Magnetization curves of an Ising model on the lattice of corner-sharing octahedra, with J₁, J₂, J₂′, J₃ and J₄

The infinite lattice of corner-sharing octahedra consists of the integer points (x, y, z) with exactly one odd coordinate, with metric R² = x² + y² + z². Each site has a spin σ = ±1, and H = Σ J σᵢσⱼ, counting each pair once, with couplings labelled by symmetry class.

class | R² | example | pairs per site
1 | 2 | (1,0,0) to (0,1,0) | 4
2 | 4 | (0,1,0) to (2,1,0), ends share 2 class-1 neighbours | 2
2′ | 4 | (−1,0,0) to (1,0,0), ends share 4 class-1 neighbours | 1
3 | 6 | (2,1,0) to (0,0,1) | 8
4 | 8 | (−1,0,0) to (1,2,0), a site at its midpoint | 4

Bound the least energy per site E₀ at each magnetization M from 0 to 1, for (J₁, J₂, J₂′, J₃, J₄) = (5, 3, −2, 2, 3), (5, 4, −1, 1, 1), (20, 9, −9, −2, −3), (20, −6, −11, 4, 5) and (10, 5, −4, 2, 1).

With spatial averages M = ⟨σ⟩ and C = ⟨σᵢσⱼ⟩, the energy per site is E = 4J₁C₁ + 2J₂C₂ + J₂′C₂′ + 8J₃C₃ + 4J₄C₄. An inequality that holds in every state of a small cluster can be averaged over all the cluster's symmetry images. That makes it a linear constraint on these moments in any configuration, periodic or not. Below, a, b, c, … are the values on a cluster's sites, in order, and brackets give the classes of their pairs. Coexisting domains of two structures attain the chord between their points (M, E). Kanamori's method proves a chord to be E₀ by writing E minus the chord as a sum of nonnegative terms.

For (5, 3, −2, 2, 3), E = 20C₁ + 6C₂ − 2C₂′ + 16C₃ + 12C₄. A search of periodic cells suggests these structures, with moments (M, C₁, C₂, C₂′, C₃, C₄):
I: σ = −1 only at (1,0,0), (3,0,0), (0,1,0), (0,3,0), (0,0,1), (0,0,3), with periods (2,2,2), (2,−2,2), (−2,2,2) (12-site cell); (0, 0, −1, 1, 0, −1); E = −20
II: σ = −1 only at (1,0,0), (3,0,0), (0,0,1), (0,0,3), with periods (2,2,2), (2,−2,2), (−2,2,2) (12-site cell); (1/3, 0, −1/3, 1, 0, −1/3); E = −8
III: σ = −1 only where y + z ≡ 0 mod 4 (6-site cell); (2/3, 1/3, 1/3, 1, 1/3, 1/3); E = 16
IV: σ = +1 everywhere; (1, 1, 1, 1, 1, 1); E = 52

On the tetrahedron a (2,1,0), b (0,0,1), c (0,2,1), d (2,1,2) [ad, bc in class 2; ab, ac, bd, cd in 3], ⟨(a+b+c+d−1)²⟩ = 5 − 8M + 4C₂ + 8C₃ ≥ 1, as the sum is odd, so L₁ = 1 − 2M + C₂ + 2C₃ ≥ 0.
On the rectangle a (0,0,−1), b (0,−1,0), c (2,1,0), d (2,0,1) [ab, cd in 1; ac, bd in 3; ad, bc in 4], ⟨(a+b+c+d−1)²⟩ = 5 − 8M + 4C₁ + 4C₃ + 4C₄ ≥ 1, so L₂ = 1 − 2M + C₁ + C₃ + C₄ ≥ 0.
On the square a (1,0,0), b (0,1,0), c (2,1,0), d (1,2,0) [ab, ac, bd, cd in 1; ad, bc in 2], ⟨(a+b+c+d−1)²⟩ = 5 − 8M + 8C₁ + 4C₂ ≥ 1, so L₃ = 1 − 2M + 2C₁ + C₂ ≥ 0.
Chord I–II is exact, as E − (36M − 20) = 2L₁ + 12L₂ + 4L₃ + 2(1 − C₂′) ≥ 0.
On (−1,0,0), (1,2,0) [in class 4], L₄ = ⟨(1−a)(1−b)⟩ = 1 − 2M + C₄ ≥ 0.
On (−1,0,0), (1,0,0), (1,2,0) [bc in 2; ab in 2′; ac in 4], (a−b+c)² ≥ 1 gives L₅ = 1 − C₂ − C₂′ + C₄ ≥ 0.
On a (0,1,0), b (2,1,0), c (1,2,0), d (0,0,1), e (2,0,1), f (1,2,2) [ac, ad, bc, be in 1; ab, cf, de in 2; ae, af, bd, bf, cd, ce, df, ef in 3], ⟨(a+b+c+d+e+f−3)²⟩ = 15 − 36M + 8C₁ + 6C₂ + 16C₃ ≥ 1, so L₆ = 7 − 18M + 4C₁ + 3C₂ + 8C₃ ≥ 0.
On a (0,0,−1), b (1,0,0), c (0,1,0), d (2,1,0), e (1,2,0), f (2,0,1) [ab, ac, bc, bd, bf, ce, de, df in 1; be, cd in 2; ad, ae, cf, ef in 3; af in 4], ⟨(a+b+c+d+e+f−3)²⟩ = 15 − 36M + 16C₁ + 4C₂ + 8C₃ + 2C₄ ≥ 1, so L₇ = 7 − 18M + 8C₁ + 2C₂ + 4C₃ + C₄ ≥ 0.
Chord II–III is exact, as E − (72M − 32) = 9L₄ + L₅ + L₆ + 2L₇ + (1 − C₂′) ≥ 0.
On (2,1,0), (0,0,1) [in class 3], L₈ = ⟨(1−a)(1−b)⟩ = 1 − 2M + C₃ ≥ 0.
On (0,1,0), (2,1,0) [in class 2], L₉ = ⟨(1−a)(1−b)⟩ = 1 − 2M + C₂ ≥ 0.
On (1,0,0), (0,1,0) [in class 1], L₁₀ = ⟨(1−a)(1−b)⟩ = 1 − 2M + C₁ ≥ 0.
Chord III–IV is exact, as E − (108M − 56) = 12L₄ + 16L₈ + 6L₉ + 20L₁₀ + 2(1 − C₂′) ≥ 0.

So in a field, with energy E − hM, M = 0 for 0 < h < 36, M = 1/3 for 36 < h < 72, M = 2/3 for 72 < h < 108 and M = 1 for h > 108. A linear program at fixed M also bounds E₀, starting from the range that the one-site moment leaves each term alone (Fréchet's inequalities). The table gives its bound at the M of I, II and III as larger clusters are admitted, and the worst gap there, relative to the 20 by which I beats a random arrangement with the same M, which has E = 0.

M | 0 | 1/3 | 2/3 | gap
each term alone (Fréchet) | −56 | −20 | 16 | 180%
plus L on ≤ 3 sites | −56 | −20 | 16 | 180%
plus L on ≤ 4 sites | −20 | −8 | 16 | 0
plus L on ≤ 6 sites | −20 | −8 | 16 | 0

For (5, 4, −1, 1, 1), E = 20C₁ + 8C₂ − C₂′ + 8C₃ + 4C₄. The candidates are:
I: M = 0, E = −13
II: M = 1/3, E = −5
V: σ = −1 only at (2,1,0), (2,3,0), (0,0,1), (1,2,2), (3,2,2), (0,0,3), with periods (4,0,0), (0,4,0), (0,0,4) (24-site cell); (1/2, 0, 0, 1, 1/2, 0); E = 3
III: M = 2/3, E = 37/3
IV: M = 1, E = 39

On the sites of L₇, ⟨(a+b+c+d+e+f−1)²⟩ = 7 − 12M + 16C₁ + 4C₂ + 8C₃ + 2C₄ ≥ 1, so L₁₁ = 3 − 6M + 8C₁ + 2C₂ + 4C₃ + C₄ ≥ 0.
Chord I–II is exact, as E − (24M − 13) = 2L₃ + 2L₄ + 2L₉ + 2L₁₁ + (1 − C₂′) ≥ 0.
Chord II–V is exact, as E − (48M − 21) = 2L₃ + 2L₄ + 2L₇ + 2L₉ + (1 − C₂′) ≥ 0.
Chord V–III is exact, as E − (56M − 25) = 2L₄ + 2L₇ + 4L₉ + 4L₁₀ + (1 − C₂′) ≥ 0.
Chord III–IV is exact, as E − (80M − 41) = 4L₄ + 8L₈ + 8L₉ + 20L₁₀ + (1 − C₂′) ≥ 0.
So M = 0 for 0 < h < 24, M = 1/3 for 24 < h < 48, M = 1/2 for 48 < h < 56, M = 2/3 for 56 < h < 80 and M = 1 for h > 80. At M = 0 the linear program's bound, with Fréchet's inequalities always kept, drops from −13 to −15 without L₃ and −47/3 without L₁₁. No other single L matters there.

For (20, 9, −9, −2, −3), E = 80C₁ + 18C₂ − 9C₂′ − 16C₃ − 12C₄. The candidates are:
VI: σ = −1 only at (0,1,0), (1,2,0), (0,0,1), (1,2,2), (0,3,2), (0,0,3), with periods (2,0,2), (2,0,−2), (0,4,0) (12-site cell); (0, −1/3, −1/3, 1/3, 1/3, 1/3); E = −45
VII: σ = −1 only where 2x + z ≡ 0 mod 4 (6-site cell); (1/3, −1/3, 1/3, 1, 1/3, 1/3); E = −39
V: M = 1/2, E = −17
IV: M = 1, E = 61

On the sites of L₅, (b+c−a)² ≥ 1 gives L₁₂ = 1 + C₂ − C₂′ − C₄ ≥ 0.
On (2,1,0), (1,2,0), (0,0,1) [ab in 1; ac, bc in 3], (a+b−c)² ≥ 1 gives L₁₃ = 1 + C₁ − 2C₃ ≥ 0.
On (−1,0,0), (1,2,0), (0,0,1) [ac in 1; bc in 3; ab in 4], (a−b+c)² ≥ 1 gives L₁₄ = 1 + C₁ − C₃ − C₄ ≥ 0.
On (1,0,0), (0,1,0), (0,0,1) [all pairs in class 1], (a+b+c)² ≥ 1 gives L₁₅ = 1 + 3C₁ ≥ 0.
Chord VI–VII is exact, as E − (18M − 45) = 9L₃ + 9L₁₂ + (13/2)L₁₃ + 3L₁₄ + (35/2)L₁₅ ≥ 0.
On a (1,0,0), b (3,0,0), c (0,1,0), d (1,2,0) [ac, cd in 1; ad in 2; ab in 2′; bd in 4; bc in a further class 5, with R² = 10], ⟨(a−b+c+d−1)²⟩ = 5 − 4M + 4C₁ + 2C₂ − 2C₂′ − 2C₄ − 2C₅ ≥ 1, so 2 − 2M + 2C₁ + C₂ − C₂′ − C₄ − C₅ ≥ 0. On the tetrahedron a (−1,0,0), b (1,2,0), c (0,0,1), d (2,0,1) [ac in 1; cd in 2; bc, bd in 3; ab in 4; ad in 5], ⟨(a−b+c+d−1)²⟩ = 5 − 4M + 2C₁ + 2C₂ − 4C₃ − 2C₄ + 2C₅ ≥ 1, so 2 − 2M + C₁ + C₂ − 2C₃ − C₄ + C₅ ≥ 0. Adding these two cancels C₅ and leaves L₁₆ = 4 − 4M + 3C₁ + 2C₂ − C₂′ − 2C₃ − 2C₄ ≥ 0.
Chord VII–V is exact, as E − (132M − 83) = 6L₃ + 54L₁₀ + 6L₁₂ + 5L₁₃ + 3L₁₆ ≥ 0.
Chord V–IV is exact, as E − (156M − 95) = 6L₉ + 66L₁₀ + 6L₁₂ + 5L₁₃ + 3L₁₆ ≥ 0.
So M = 0 for 0 < h < 18, M = 1/3 for 18 < h < 132, M = 1/2 for 132 < h < 156 and M = 1 for h > 156. At M = 1/3 the linear program's bound drops from −39 to −121/3 without L₃. No other single L matters there.

For (20, −6, −11, 4, 5), E = 80C₁ − 12C₂ − 11C₂′ + 32C₃ + 20C₄. The candidates are:
VIII: σ = −1 only at (0,1,0), (0,0,1), (0,1,2), with periods (2,0,0), (0,2,0), (0,0,4) (6-site cell); (0, −1/3, 1, 1/3, −1/3, 1/3); E = −139/3
IX: σ = −1 only where 3y + z ≡ 1, 3 mod 6 (9-site cell); (1/9, −1/3, 7/9, 5/9, −1/3, 1/3); E = −415/9
X: σ = −1 only where x ≡ 1 mod 2 (3-site cell); (1/3, −1/3, 1, 1, −1/3, 1); E = −121/3
XI: σ = −1 only where 3x + z ≡ 1 mod 6 (9-site cell); (5/9, 1/9, 7/9, 5/9, 1/9, 1/3); E = 11/3
XII: σ = −1 only where z ≡ 1 mod 4 (6-site cell); (2/3, 1/3, 1, 1/3, 1/3, 1/3); E = 85/3
IV: M = 1, E = 109

On (1,2,0), (0,0,1), (2,1,2) [all pairs in class 3], (a+b+c)² ≥ 1 gives L₁₇ = 1 + 3C₃ ≥ 0.
On a (0,0,−1), b (0,−1,0), c (1,0,0), d (2,1,0), e (2,0,1) [ab, ac, bc, cd, ce, de in 1; ad, be in 3; ae, bd in 4], ⟨(a+b+c+d+e)²⟩ = 5 + 12C₁ + 4C₃ + 4C₄ ≥ 1, so L₁₈ = 1 + 3C₁ + C₃ + C₄ ≥ 0.
On the regular octahedron a (0,0,−1), b (0,−1,0), c (−1,0,0), d (1,0,0), e (0,1,0), f (0,0,1) [ab, ac, ad, ae, bc, bd, bf, ce, cf, de, df, ef in 1; af, be, cd in 2′], ⟨(a+b+c+d+e+f−1)²⟩ = 7 − 12M + 24C₁ + 6C₂′ ≥ 1, so L₁₉ = 1 − 2M + 4C₁ + C₂′ ≥ 0.
Chord VIII–IX is exact, as E − (2M − 139/3) = 12L₅ + (52/3)L₁₅ + 8L₁₇ + 8L₁₈ + L₁₉ ≥ 0.
On the sites of L₁₈, ⟨(a+b+2c+d+e−1)²⟩ = 9 − 12M + 20C₁ + 4C₃ + 4C₄ ≥ 1, so L₂₀ = 2 − 3M + 5C₁ + C₃ + C₄ ≥ 0.
Chord IX–X is exact, as E − (26M − 49) = 12L₅ + 12L₁₅ + 8L₁₇ + L₁₉ + 8L₂₀ ≥ 0.
On the sites of L₁₈, ⟨(a+b+c+d+e−2)²⟩ = 9 − 20M + 12C₁ + 4C₃ + 4C₄ ≥ 1, so L₂₁ = 2 − 5M + 3C₁ + C₃ + C₄ ≥ 0.
On the sites of L₁₉, ⟨(a+b+c+d+e+f−3)²⟩ = 15 − 36M + 24C₁ + 6C₂′ ≥ 1, so L₂₂ = 7 − 18M + 12C₁ + 3C₂′ ≥ 0.
Chord X–XI is exact, as E − (198M − 319/3) = 12L₅ + 24L₈ + 52L₁₀ + 8L₂₁ + (1/3)L₂₂ ≥ 0.
On a (2,0,−1), b (0,−1,0), c (1,0,0), d (2,1,0), e (1,2,0), f (0,0,1), g (2,2,1), k (1,0,2), l (0,1,2), m (1,2,2), add these lines, whose means follow the arrows:
  2m − 5(e + k) − 10(d + f + g + l) − 12(a + b + c) → −84M
  4(ac + bc) + 2(ad + bf + cd + cf + de + dg + eg + fk + fl + kl) → 28C₁
  ce + ck → 2C₂
  4ab + 2(ae + bk + cg + cl + df + gl) → 16C₃
  2(af + ag + bd + bl) → 8C₄
  2(dl + fg) − 2(cm + ek) → 0, in a further class 4′, with R² = 8
  2(al + bg) − 2(am + bm) → 0, in a further class 7, with R² = 14
Over 2¹⁰ states the least sum is −38, so L₂₃ = 19 − 42M + 14C₁ + C₂ + 8C₃ + 4C₄ ≥ 0.
Chord XI–XII is not proved: E − (222M − 843/7) = (16/7)L₄ + (92/7)L₅ + (160/7)L₈ + (388/7)L₁₀ + (5/7)L₂₂ + (8/7)L₂₃ ≥ 0 falls 16/21 short, at moments (13/21, 5/21, 17/21, 3/7, 5/21, 5/21) for which no structure was found.
Chord XII–IV is exact, as E − (242M − 133) = 9L₄ + 11L₅ + 32L₈ + 80L₁₀ + (1 − C₂) ≥ 0.
So M = 0 for 0 < h < 2, M = 1/9 for 2 < h < 26, M = 1/3 for 26 < h < 198 and M = 1 for h > 242. This leaves out the structures next to an unproved chord.

For (10, 5, −4, 2, 1), E = 40C₁ + 10C₂ − 4C₂′ + 16C₃ + 4C₄. The candidates are:
XIII: σ = −1 only at (1,0,0), (0,1,0), (0,1,2), with periods (2,0,0), (0,2,2), (0,2,−2) (6-site cell); (0, −1/3, 1/3, 1, −1/3, 1/3); E = −18
XIV: σ = −1 only at (0,1,0), (0,3,0), (0,0,1), (2,0,1), (2,2,1), (1,2,2), (3,2,2), (0,0,3), (2,0,3), (2,2,3), with periods (4,0,0), (0,4,0), (0,0,4) (24-site cell); (1/6, −1/3, 0, 1, 1/6, 0); E = −44/3
X: M = 1/3, E = −26/3
V: M = 1/2, E = 4
III: M = 2/3, E = 58/3
IV: M = 1, E = 66

On a (1,0,0), b (0,1,0), c (2,1,0), d (1,2,0), e (0,0,1), f (2,0,1), g (0,2,1), k (1,0,2), l (0,1,2), add:
  −2(c + d + f + g + k + l) − 4(a + b + e) → −24M
  8(ab + ae + be) + 5(ac + af + bd + bg + ek + el) + 3(cd + cf + dg + fk + gl + kl) → 72C₁
  4(ad + ak + bc + bl + ef + eg) → 24C₂
  3(ag + al + bf + bk + ce + de) + cg + ck + df + dl + fl + gk → 24C₃
Over 2⁹ states the least sum is −24, so L₂₄ = 1 − M + 3C₁ + C₂ + C₃ ≥ 0.
Chord XIII–XIV is exact, as E − (20M − 18) = 2L₅ + 2L₁₁ + 8L₂₄ + 2(1 − C₂′) ≥ 0.
On a cluster of 9 sites, optimized weights (not listed), checked on all 2⁹ states, give L₂₅ = 4 − 9M + 9C₁ + 3C₂ + 3C₃ ≥ 0.
Chord XIV–X is exact, as E − (36M − 62/3) = 2L₅ + 2L₁₁ + (8/3)L₂₅ + 2(1 − C₂′) ≥ 0.
On a (1,0,0), b (0,1,0), c (2,1,0), d (0,0,1), e (2,0,1) [ab, ac, ad, ae, bd, ce in 1; bc, de in 2; be, cd in 3], ⟨(a+b+c+d+e−2)²⟩ = 9 − 20M + 12C₁ + 4C₂ + 4C₃ ≥ 1, so L₂₆ = 2 − 5M + 3C₁ + C₂ + C₃ ≥ 0.
Chord X–V is exact, as E − (76M − 34) = 2L₇ + 4L₁₂ + 6L₂₁ + 2L₂₆ ≥ 0.
Chord V–III is exact, as E − (92M − 42) = 4L₇ + 2L₉ + 8L₁₀ + 4(1 − C₂′) ≥ 0.
Chord III–IV is exact, as E − (140M − 74) = 4L₄ + 16L₈ + 10L₉ + 40L₁₀ + 4(1 − C₂′) ≥ 0.
So M = 0 for 0 < h < 20, M = 1/6 for 20 < h < 36, M = 1/3 for 36 < h < 76, M = 1/2 for 76 < h < 92, M = 2/3 for 92 < h < 140 and M = 1 for h > 140. At M = 0 the linear program's bound drops from −18 to −166/9 without L₁₁ and −166/9 without L₂₄. No other single L matters there.

The searches whose results were kept took 1 s.